Freezing one spin at a time: a lower bound for an acyclic C₁₃H₁₅ cation in the Hubbard model

The neutral parent is C₁₃H₁₅, with the SMILES [CH2]C=CC=C(C([CH2])=C)C([CH2])=CC=C. Its 13 carbons, numbered in that order, have one π orbital each, and the 12 bonds are 1–2–…–7, 9–10, 11–12–13, 5–9, 6–8 and 9–11. The Hamiltonian is H = −t Σ hᵢⱼ + U Σ nᵢ↑nᵢ↓, where hᵢⱼ = Σσ (c†ᵢσ cⱼσ + h.c.) hops along a bond. Here t = 1 and U = 3, so energies are in units of t.

We bound E₀, the lowest energy of this finite lattice model with 12 π electrons, from below using only 13×13 matrices.

Bounds are rounded outwards (lower ones down, upper ones up), unless marked “about”. Gaps and percentages come from the printed numbers.

The Hückel levels are ±2.224, ±1.671, ±1.552, ±1.119, ±0.775 and 0 (three times), so 12 free electrons leave an open shell, with two in the three orbitals at 0. Minimizing the one-body part and the interaction separately gives about −14.68. From above, the best determinant found, with Sᶻ = 1, gives −7.814 and a matrix-product state of bond dimension 200 gives E₀ ≤ −9.050, a correlation energy of 1.236.

Every multiplet has a state with six electrons of each spin. Write H = H↑ + H↓, where H↑ has the up spins' one-body terms and half of the interaction. The down electrons don't move in H↑ (a Falicov–Kimball model), so its minimum is found by freezing them on six atoms, raising those by 1.5, and filling the lowest six levels. H↓ has the same minimum. There are 1,716 patterns, in 1,254 symmetry classes, and all were bounded in interval arithmetic in 0.1 s. These are the lowest eight and the highest two. A bond is cut if just one of its ends holds a frozen electron.

frozen on | equivalent patterns | bonds cut | moving electrons there | energy ≥
{1, 3, 5, 10, 11, 13} | 1 | 10 | 1.05 | −5.0851
{1, 3, 5, 7, 8, 12} | 1 | 10 | 1.06 | −5.0570
{1, 3, 5, 7, 8, 10} | 1 | 9 | 1.02 | −5.0471
{1, 3, 5, 7, 8, 9} | 1 | 9 | 1.09 | −5.0186
{2, 7, 8, 10, 11, 13} | 1 | 8 | 1.04 | −5.0185
{5, 7, 8, 10, 11, 13} | 1 | 9 | 0.99 | −5.0033
{1, 3, 5, 7, 8, 13} | 1 | 9 | 1.03 | −4.9891
{1, 3, 6, 10, 11, 13} | 1 | 10 | 1.08 | −4.9820
{3, 4, 5, 6, 9, 12} | 1 | 7 | 1.13 | −4.0213
{2, 3, 4, 5, 6, 9} | 1 | 5 | 1.15 | −3.9864

With {1, 3, 5, 10, 11, 13} frozen, the filled levels are −1.762, −1.244, −1.062, −0.672, −0.345 and 0, and the next is 1.036. Before rounding, the filled levels add up to the table's first energy, so E₀ ≥ 2×(−5.0851) = −10.1702. That closes 80% of the distance from −14.68 to the upper bound and leaves 91% of the correlation energy.

Nothing yet makes the frozen and the moving electrons share one density, as the two spins do at Sᶻ = 0 in any multiplet. Adding Σ wᵢ(nᵢ↑ − nᵢ↓) to H↑ and subtracting it from H↓ leaves H unchanged, and keeps the halves mirror images. A moving electron now pays wᵢ and a frozen one −wᵢ. The table gives mean densities per spin and atom for the pattern above, each rounded on its own, and tuned values of w, with w₁ = 0.

equivalent atoms | frozen | moving | trial state | w
1 | 1 | 0.15 | 0.46 | 0
2 | 0 | 0.75 | 0.47 | 0.1
3 | 1 | 0.21 | 0.42 | 0.04
4 | 0 | 0.76 | 0.45 | 0.08
5 | 1 | 0.23 | 0.39 | 0.06
6 | 0 | 0.52 | 0.47 | 0.13
7, 8 | 0 | 0.73 | 0.47 | −0.05
9 | 0 | 0.72 | 0.46 | 0.12
10 | 1 | 0.12 | 0.47 | −0.03
11 | 1 | 0.19 | 0.48 | 0.01
12 | 0 | 0.75 | 0.49 | 0.09
13 | 1 | 0.15 | 0.49 | −0.02

lowest patterns now | bonds cut | filled levels' sum ≥ | Σw over the pattern | energy ≥
{2, 4, 5, 7, 8, 12} | 9 | −4.6330 | 0.23 | −4.8630
{1, 3, 7, 8, 9, 12} | 10 | −4.7130 | 0.15 | −4.8630
{3, 5, 7, 8, 9, 12} | 10 | −4.6520 | 0.21 | −4.8620
{2, 4, 5, 10, 11, 13} | 9 | −4.6620 | 0.2 | −4.8620
{1, 3, 6, 10, 11, 13} | 10 | −4.7315 | 0.13 | −4.8615
{1, 3, 5, 6, 10, 11} | 10 | −4.6513 | 0.21 | −4.8613

So E₀ ≥ 2×(−4.8630) = −9.7260, and the gap shrinks by 40%, to 55% of the correlation energy. For other U and electron numbers N the same steps give:

U | N | a lowest pattern at w = 0 | bonds cut | E₀ ≥ | with tuned w | E₀ ≤ (determinant)
−4 | 12 | {2, 4, 7, 8, 9, 12} | 11 | −31.769 | −31.569 | −29.285
0.5 | 12 | {1, 3, 5, 10, 11, 13} | 10 | −13.705 | −13.600 | −13.396
2 | 12 | {1, 3, 5, 10, 11, 13} | 10 | −11.348 | −10.984 | −9.751
4 | 12 | {1, 3, 5, 10, 11, 13} | 10 | −9.231 | −8.780 | −6.439
8 | 12 | {5, 7, 8, 10, 11, 13} | 9 | −7.018 | −6.570 | −3.994
16 | 12 | {2, 7, 8, 10, 11, 13} | 8 | −5.485 | −5.017 | −2.863
3 | 10 | {1, 7, 8, 10, 13} | 5 | −11.909 | −10.677 | −9.007
3 | 14 | {2, 4, 6, 7, 8, 9, 12} | 10 | −7.171 | −6.726 | −4.814